Particular solutions in a convex quadrilateral

The vertices are A(0, 0), B(3, 0), C(2, 1) and D(0, 2), anticlockwise. Enclose the lowest eigenvalues of the continuum −∇² with hard walls.

Bounds are rounded outwards (lower ones down, upper ones up), and the relative error ε is rounded up.

In polar coordinates about a corner, with θ = 0 on the next side and continuous across the polygon, write [ν] = J_ν(2.63r) sin νθ. If ν is a multiple of 180°/angle, this vanishes on both adjacent sides. The sum u of the terms below solves −∇²u = 2.63²u exactly, and is fitted to be small on the walls. Every fit starts from an accurate finite-element estimate of the level.

corner | angle | terms | r, θ at (0.8, 0.8) | value there
A | 90° | −0.72[2] − 0.29[4] − 0.48[6] | 1.131, 45.0° | −0.3444
B | 45° | −0.01[4] | 2.341, 25.0° | −0.0033
C | 161.57° | −0.03[1.114] + 0.03[2.228] − 0.08[3.342] + 0.11[4.456] − 0.1[5.571] | 1.217, 36.0° | −0.0063
D | 63.43° | 3.08[2.838] − 2.05[5.675] | 1.442, 33.7° | 1.3579

side | u at its midpoint, corner by corner | proved bound on its size along the side
AB | 0.0034 + 0.0013 = 0.0047 | 0.012
BC | −0.102 + 0.101 = −0.001 | 0.025
CD | 0.0053 − 0.0014 = 0.0039 | 0.018
DA | 0.0017 + 0.0002 = 0.0019 | 0.0062

On the disc of radius 0.7 about (0.8, 0.8), the angular mean of u is 1.004 J₀(2.63r), whose square integrates to 1.004²π×0.7²(J₀² + J₁²), with J₀ = 0.316 and J₁ = 0.582 at the rim. So ‖u‖ ≥ 0.824. Then ε = (wall maximum)√area/‖u‖ ≤ 0.025√3.5/0.824 ≤ 0.057, and Moler–Payne puts a level between 2.63²/(1 ± ε), in [6.54, 7.34]. It is λ₁, since finite elements prove λ₂ ≥ 12.9. Longer sums, with the wavenumber refitted, give:

terms | relative error ε | lower | upper | time
16 | 0.0083 | 6.92 | 7.04 | 0.1 s
24 | 0.00011 | 6.9808 | 6.9824 | 0.2 s
32 | 9.9×10⁻⁶ | 6.98151 | 6.98166 | 0.2 s
40 | 6.0×10⁻⁷ | 6.9815784 | 6.9815869 | 0.3 s

With one corner left out and all 32 terms placed at the others, ε is 0.012 without C (ν = 1.114), 0.00023 without B (ν = 4), 9.2×10⁻⁵ without A (ν = 2) and 4.4×10⁻⁵ without D (ν = 2.838).

Higher levels are enclosed in the same way, and numbered by finite-element bounds on their neighbours.

level | the one before ≤ | the next ≥ | ε, 40 terms | enclosure
2 | 6.99 | 19.3 | 1.7×10⁻⁶ | 13.020278 to 13.020323
3 | 13.1 | 21.3 | 2.5×10⁻⁶ | 19.567853 to 19.567951
4 | 19.6 | 28.7 | 1.2×10⁻⁵ | 21.60539 to 21.60592